Adding strictly correlated electrons to 9 sites of a body-centred cubic lattice

A finite lattice model has any number of electrons, at most one per site. With coordinates in units of 1/√3, the sites are A (3,1,0), B (2,0,1), C (2,2,1), D (1,1,2), E (3,1,2), F (1,3,2), G (3,3,2), H (0,2,3), J (2,2,3). The screened pair energy 120 exp(−r/3)/r is rounded to w = 86, 71, 43, 33, 31, 21 at squared distances r² = 1, 4/3, 8/3, 11/3, 4, 19/3. For 0 ≤ x ≤ 1 the mean occupations are ρ = A x, B 0.3, C 0.8, D 0.6, E 0.6, F 0.4, G 0.3, H x, J 0.6. A plan is a mixture of configurations (lists of occupied sites) with these means, and V(x) is the least mean repulsion of any plan.

The pair energies are
   B  C  D  E  F  G  H  J
A 86 86 43 71 31 43 21 33
B    71 86 86 33 33 31 43
C       86 86 86 86 43 71
D          71 71 43 86 86
E             43 71 33 86
F                71 86 86
G                   33 86
H                      71

Lower bounds. For a potential u on the sites, let c be the least of repulsion minus summed u over the 512 configurations. Averaging over a plan gives V(x) ≥ c + Σ u_i ρ_i(x), a line of slope u_A + u_H. Each u below is optimal at the stated x, and a configuration that attains c is in brackets.
1. At x = 0, u = (162, 185, 278, 243, 243, 205, 205, 145, 248) has c = 405 − 931 = −526 (ACDJ) and Σuρ = 861.8 + 307x, so V ≥ 335.8 + 307x.
2. At x = 1, u = (282, 302, 407, 372, 347, 322, 281, 269, 352) has c = 878 − 1934 = −1056 (ABCFHJ) and Σuρ = 1271.9 + 551x, so V ≥ 215.9 + 551x.
3. Lines 1 and 2 cross at x ≈ 0.49, where u = (216, 236, 339, 316, 291, 264, 238, 221, 301) has c = 626 − 1393 = −767 (ACDHJ) and Σuρ = 1063.8 + 437x, so V ≥ 296.8 + 437x.
4. Lines 1 and 3 cross at x = 0.3, where u = (205, 226, 328, 274, 286, 238, 238, 178, 281) has c = 405 − 1088 = −683 (ACDJ) and Σuρ = 1001.4 + 383x, so V ≥ 318.4 + 383x.
5. Lines 2 and 3 cross at x ≈ 0.71, where u = (265, 285, 393, 355, 330, 310, 277, 259, 333) has c = 556 − 1535 = −979 (ABCHJ) and Σuρ = 1217.8 + 524x, so V ≥ 238.8 + 524x.
6. Lines 1 and 4 cross at x ≈ 0.23, where u = (188, 209, 301, 264, 269, 228, 228, 168, 271) has c = 405 − 1024 = −619 (ACDJ) and Σuρ = 945.5 + 356x, so V ≥ 326.5 + 356x.
7. Lines 3 and 4 cross at x = 0.4, where u = (211, 231, 334, 311, 291, 259, 238, 216, 301) has c = 405 − 1157 = −752 (ACDJ) and Σuρ = 1053.3 + 427x, so V ≥ 301.3 + 427x.
8. Lines 3 and 5 cross at x ≈ 0.67, where u = (231, 251, 359, 321, 296, 276, 243, 225, 299) has c = 556 − 1365 = −809 (ABCHJ) and Σuρ = 1095.4 + 456x, so V ≥ 286.4 + 456x.
9. Lines 2 and 5 cross at x ≈ 0.85, where u = (269, 289, 401, 359, 334, 316, 281, 263, 339) has c = 837 − 1842 = −1005 (ABCGHJ) and Σuρ = 1237.4 + 532x, so V ≥ 232.4 + 532x.
10. Lines 1 and 6 cross at x ≈ 0.19, where u = (167, 188, 280, 243, 248, 207, 207, 147, 250) has c = 405 − 940 = −535 (ACDJ) and Σuρ = 869.9 + 314x, so V ≥ 334.9 + 314x.
11. Lines 4 and 7 cross at x ≈ 0.39, where u = (210, 231, 333, 279, 291, 243, 238, 183, 286) has c = 405 − 1108 = −703 (ACDJ) and Σuρ = 1017.9 + 393x, so V ≥ 314.9 + 393x.
12. Lines 3 and 8 cross at x ≈ 0.55, where u = (226, 246, 349, 316, 291, 267, 238, 221, 294) has c = 556 − 1336 = −780 (ABCHJ) and Σuρ = 1071.8 + 447x, so V ≥ 291.8 + 447x.
13. Lines 2 and 9 cross at x ≈ 0.87, where u = (275, 295, 407, 365, 340, 322, 281, 269, 345) has c = 878 − 1913 = −1035 (ABCFHJ) and Σuρ = 1257.2 + 544x, so V ≥ 222.2 + 544x.
14. Lines 1 and 10 cross at x ≈ 0.13, where u = (165, 188, 278, 243, 246, 205, 205, 145, 248) has c = 405 − 934 = −529 (ACDJ) and Σuρ = 864.5 + 310x, so V ≥ 335.5 + 310x.

Upper bounds. At both ends, and wherever the highest line changes, a plan attains it:
x = 0: 0.2 BCJ + 0.2 DEFG + 0.1 BCFJ + 0.1 CDEF + 0.1 CDEG + 0.1 CDEJ + 0.1 CDJ + 0.1 CEJ costs 0.2·185 + 0.2·370 + 0.1·390 + 0.1·443 + 0.1·443 + 0.1·486 + 0.1·243 + 0.1·243 = 335.8.
Lines 1 and 14, x = 0.3/3 = 0.1: 0.2 DEFG + 0.1 ACDJ + 0.1 BCFJ + 0.1 BCHJ + 0.1 BCJ + 0.1 CDEF + 0.1 CDEG + 0.1 CDEJ + 0.1 CEJ costs 0.2·370 + 0.1·405 + 0.1·390 + 0.1·330 + 0.1·185 + 0.1·443 + 0.1·443 + 0.1·486 + 0.1·243 = 366.5.
Lines 14 and 10, x = 0.6/4 = 0.15: 0.15 BCFJ + 0.15 BCHJ + 0.15 CDEG + 0.15 DEFG + 0.1 ACDJ + 0.1 CDEJ + 0.1 CEJ + 0.05 ADEF + 0.05 CDEF costs 0.15·390 + 0.15·330 + 0.15·443 + 0.15·370 + 0.1·405 + 0.1·486 + 0.1·243 + 0.05·330 + 0.05·443 = 382.
Lines 10 and 6, x = 8.4/42 = 0.2: 0.2 BCFJ + 0.2 CDEG + 0.1 ACDJ + 0.1 ADEF + 0.1 BCHJ + 0.1 CDEJ + 0.1 CEHJ + 0.1 DEFG costs 0.2·390 + 0.2·443 + 0.1·405 + 0.1·330 + 0.1·330 + 0.1·486 + 0.1·390 + 0.1·370 = 397.7.
Lines 6 and 4, x = 8.1/27 = 0.3: 0.2 ADEFG + 0.2 BCHJ + 0.1 ACDJ + 0.1 BCFJ + 0.1 CDEF + 0.1 CDEG + 0.1 CDEJ + 0.1 CEHJ costs 0.2·558 + 0.2·330 + 0.1·405 + 0.1·390 + 0.1·443 + 0.1·443 + 0.1·486 + 0.1·390 = 433.3.
Lines 4 and 11, x = 3.5/10 = 0.35: 0.2 ADEFG + 0.15 ACDJ + 0.15 BCHJ + 0.15 CDEF + 0.1 CDEJ + 0.1 CEHJ + 0.05 BCEGH + 0.05 BCFJ + 0.05 BCGHJ costs 0.2·558 + 0.15·405 + 0.15·330 + 0.15·443 + 0.1·486 + 0.1·390 + 0.05·573 + 0.05·390 + 0.05·568 = 452.45.
Lines 11 and 7, x = 13.6/34 = 0.4: 0.2 ACDJ + 0.2 ADEFG + 0.2 CDEF + 0.1 BCEHJ + 0.1 BCGHJ + 0.1 BCHJ + 0.1 CEHJ costs 0.2·405 + 0.2·558 + 0.2·443 + 0.1·621 + 0.1·568 + 0.1·330 + 0.1·390 = 472.1.
Lines 7 and 3, x = 4.5/10 = 0.45: 0.25 CDEF + 0.15 ACDJ + 0.15 BCGHJ + 0.1 ACEHJ + 0.1 ADEFG + 0.1 BCHJ + 0.05 ADEFJ + 0.05 ADEGH + 0.05 BCEHJ costs 0.25·443 + 0.15·405 + 0.15·568 + 0.1·601 + 0.1·558 + 0.1·330 + 0.05·621 + 0.05·515 + 0.05·621 = 493.45.
Lines 3 and 12, x = 5/10 = 0.5: 0.2 ADEFG + 0.2 CDEF + 0.1 ACDHJ + 0.1 ACDJ + 0.1 ACEHJ + 0.1 BCEHJ + 0.1 BCGHJ + 0.1 BCHJ costs 0.2·558 + 0.2·443 + 0.1·626 + 0.1·405 + 0.1·601 + 0.1·621 + 0.1·568 + 0.1·330 = 515.3.
Lines 12 and 8, x = 5.4/9 = 0.6: 0.2 ACDHJ + 0.2 ADEFG + 0.2 CDEF + 0.1 ABCHJ + 0.1 ACEHJ + 0.1 BCEHJ + 0.1 BCGHJ costs 0.2·626 + 0.2·558 + 0.2·443 + 0.1·556 + 0.1·601 + 0.1·621 + 0.1·568 = 560.
Lines 8 and 5, x = 47.6/68 = 0.7: 0.3 ACDHJ + 0.2 ADEFG + 0.1 ACDEF + 0.1 ACEHJ + 0.1 BCEFH + 0.1 BCEHJ + 0.1 BCGHJ costs 0.3·626 + 0.2·558 + 0.1·674 + 0.1·601 + 0.1·598 + 0.1·621 + 0.1·568 = 605.6.
Lines 5 and 9, x = 6.4/8 = 0.8: 0.2 ACDEF + 0.2 ACDHJ + 0.2 ADEFGH + 0.1 ABCHJ + 0.1 ACEHJ + 0.1 BCEHJ + 0.1 BCGHJ costs 0.2·674 + 0.2·626 + 0.2·817 + 0.1·556 + 0.1·601 + 0.1·621 + 0.1·568 = 658.
Lines 9 and 13, x = 10.2/12 = 0.85: 0.25 ACDHJ + 0.2 ADEFGH + 0.15 ACDEF + 0.1 ABCGHJ + 0.1 ACEHJ + 0.1 BCEHJ + 0.05 ABCHJ + 0.05 BCEFH costs 0.25·626 + 0.2·817 + 0.15·674 + 0.1·837 + 0.1·601 + 0.1·621 + 0.05·556 + 0.05·598 = 684.6.
Lines 13 and 2, x = 6.3/7 = 0.9: 0.2 ACDHJ + 0.2 ADEFGH + 0.1 ABCFHJ + 0.1 ABCHJ + 0.1 ACDEF + 0.1 ACDEGH + 0.1 ACEHJ + 0.1 BCEHJ costs 0.2·626 + 0.2·817 + 0.1·878 + 0.1·556 + 0.1·674 + 0.1·902 + 0.1·601 + 0.1·621 = 711.8.
x = 1: 0.2 ABCHJ + 0.2 ADEFGH + 0.1 ABCFHJ + 0.1 ACDEFH + 0.1 ACDEGH + 0.1 ACDEHJ + 0.1 ACDHJ + 0.1 ACEHJ costs 0.2·556 + 0.2·817 + 0.1·878 + 0.1·943 + 0.1·902 + 0.1·973 + 0.1·626 + 0.1·601 = 766.9.
Mixing neighbouring plans attains it in between, so V is exact throughout. Its greatest sag below its end-to-end chord is 36.35, and relative to that the largest gap was 68% with 2 lines, 15% with 3, 10% with 4, 6.2% with 5 to 7, 1.3% with 8 to 11, 0.61% with 12 and 0.24% with 13.

At a kink two potentials are optimal, so their difference stops a combination of counts n from fluctuating:
x | slope | in every optimal plan
0.1 | 307 → 310 | n(ABE) = 1
0.15 | 310 → 314 | n(ACEFGHJ) = 3
0.2 | 314 → 356 | n(ABCDEFGHJ) = 4
0.3 | 356 → 383 | 27n(C) + 17n(ABE) + 10n(DFGHJ) = 64, and also n(ABCE) = 2
0.35 | 383 → 393 | n(ABCDEFHJ) = 4
0.4 | 393 → 427 | 33n(H) + 32n(D) + 16n(F) + 15n(J) + n(AC) = 49, and also n(DH) = 1
0.45 | 427 → 437 | n(ABCDFH) = 3
0.5 | 437 → 447 | 10n(ABC) + 3n(F) − 7n(J) = 13, and also n(ABCF) = 2
0.6 | 447 → 456 | 10n(C) + 9n(F) + 5n(ABDEGJ) + 4n(H) = 29, and also n(FH) = 1
0.7 | 456 → 524 | n(ABCDEFGHJ) = 5
0.8 | 524 → 532 | 4n(C) + 3n(FJ) + 2n(ABDEGH) = 13
0.85 | 532 → 544 | n(ABCDEFHJ) = 5
0.9 | 544 → 551 | n(ABDEJ) = 3
For any bias b between 456 and 524, V(x) − bx is least at x = 0.7. Of the slope's overall rise of 244, the kinks where the total number is sharp carry 42 at x = 0.2 (four electrons) and 68 at x = 0.7 (five electrons).